Deep tunnelling of CD₃ in ethyl vinyl ether

The CD₃ group of ethyl vinyl ether (SMILES C=COCC), with the dihedrals C–C–O–C near 0° and C–C–O–C near 180°, turns about its C–C bond. In cm⁻¹, on 2π-periodic functions,

H = −3.2 d²/dφ² + V, V = 1127(1 − cos 3φ)/2 + (1 − cos 6φ)/2.

V was fitted to MP2/def2-TZVP energies along a relaxed scan, and F = 3.2 comes from the reduced moment of inertia; the rounded numbers define H.

The ground state, of energy E₀, has period 2π/3. The lowest level whose state gains a phase exp(2πi/3) over that angle lies higher by δ. Bound δ without subtracting two energies. All claims are about this model, not about experiment.

Bounds on E₀, δ and the integrals M and R are rounded outwards (lower ones down, upper ones up), but the tabulated q± and ψ± to the nearest. Ratios, percentages and bounds on δ come from the printed numbers.

Put θ = 3φ, let ψ be the ground state, and write M = ∫ψ² dθ and R = ∫ψ⁻² dθ over one period. Write the other state as fψ, with f(θ + 2π) = exp(2πi/3)f(θ). Then δ = min 28.8∫ψ²|f′|²/∫ψ²|f|². Over any period f changes by √3|f|, so by Cauchy–Schwarz 3|f|² ≤ R∫ψ²|f′|², and δ ≥ 86.4/(MR). Since 4·1 < 1127, V rises all the way from θ = 0 to π, and ψ falls. Now try f = 1 + (exp(2πi/3) − 1)t, with t(θ) = R⁻¹∫₀^θ ψ⁻². It has |f|² = 1 − 3t(1 − t), and ψ²t ≤ θ/R up to π, so ∫ψ²|f|² ≥ M − 3π²/R and δ ≤ 86.4/(MR − 3π²).

A rough E₀ is enough. With c = cos θ, exp(3c) has local energy 305.3 − 477.1c + 258.2c² ≥ 84.9, which is Barta's lower bound. The state cos^12(θ/2) has ⟨c⟩ = 12/13 and energy 28.8·12²/92 + 1127/26 + 25/(13·14) ≈ 45.08 + 43.35 + 0.14. So 84.9 ≤ E₀ ≤ 88.6.

Start at the barrier top with ψ = 1, ψ′ = 0, and follow ψ″ = qψ, q = (V − E₀)/28.8, into the well. By Sturm's comparison a larger q makes ψ larger. On 6 steps of 30°, use q₊ = (max V − 84.9)/28.8 or q₋ = (min V − 88.6)/28.8, with values of ψ± at each step's end:

θ | V | q₋ | q₊ | ψ₋ | ψ₊
180° to 150° | 1127.0 to 1051.8 | 33.44 | 36.18 | 10.4 | 11.7
150° to 120° | 1051.8 to 846.0 | 26.30 | 33.57 | 161 | 247
120° to 90° | 846.0 to 564.5 | 16.52 | 26.43 | 1530 | 3870
90° to 60° | 564.5 to 282.5 | 6.733 | 16.65 | 7530 | 37000
60° to 30° | 282.5 to 75.7 | −0.4464 | 6.861 | 17400 | 184000
30° to 0° | 75.7 to 0.0 | −3.076 | −0.3179 | held | 433000

The first entries are cosh(5.783π/6) and cosh(6.015π/6). ψ₋ is held constant from the step on which it would turn down, since the true ψ keeps rising. Integrating exactly, M ≤ 2∫ψ₊² ≤ 1.19×10¹¹ and R ≤ 2∫ψ₋⁻² ≤ 0.346, which already proves δ ≥ 2.09×10⁻⁹ cm⁻¹. The table refines the steps, and its starred rows use 88.382 ≤ E₀ ≤ 88.384, from 13 plane waves and a Schur complement.

steps | M | R | δ | upper/lower | time
6 | [5.11×10⁸, 1.19×10¹¹] | [0.332, 0.346] | [2.09×10⁻⁹, 5.10×10⁻⁷] | 240 | 2 ms
20 | [4.11×10⁹, 2.20×10¹⁰] | [0.3327, 0.3349] | [1.17×10⁻⁸, 6.32×10⁻⁸] | 5.4 | 4 ms
100 | [7.86×10⁹, 1.19×10¹⁰] | [0.33300, 0.33385] | [2.17×10⁻⁸, 3.31×10⁻⁸] | 1.53 | 8 ms
500 | [8.92×10⁹, 1.05×10¹⁰] | [0.33308, 0.33374] | [2.46×10⁻⁸, 2.91×10⁻⁸] | 1.18 | 40 ms
2500 | [9.15×10⁹, 1.02×10¹⁰] | [0.33310, 0.33372] | [2.53×10⁻⁸, 2.84×10⁻⁸] | 1.12 | 200 ms
2500* | [9.20×10⁹, 9.33×10⁹] | [0.3336691, 0.3336791] | [2.775×10⁻⁸, 2.815×10⁻⁸] | 1.014 | 200 ms
20000* | [9.257×10⁹, 9.273×10⁹] | [0.3336732, 0.3336749] | [2.7923×10⁻⁸, 2.7972×10⁻⁸] | 1.0018 | 1.3 s

At 2500 steps the rough E₀ accounts for 88% of ln(upper/lower). In the end E₀ is known to 0.002 cm⁻¹ and δ to 4.9×10⁻¹¹, or 0.18% of itself; subtraction would need both levels to 13 digits (uncertified, it gives 2.7949×10⁻⁸). Half a tunnelling period of the CD₃ group in ethyl vinyl ether is about 0.00060 s. Mathieu's deep-well formula 172.8·√(2/π)·s^(3/4)·exp(−4√s), with s = 1127/28.8 ≈ 39.1319 and the term 1(1 − cos 6φ)/2 ignored, gives 2.93×10⁻⁸, or 1.05 times the lower bound.

Gaps and ratios use the printed bounds unless stated. Intermediate decimals and uncertified values are each rounded from full precision. The final bounds are the row with 20000 steps, and the worked staircase is the first row.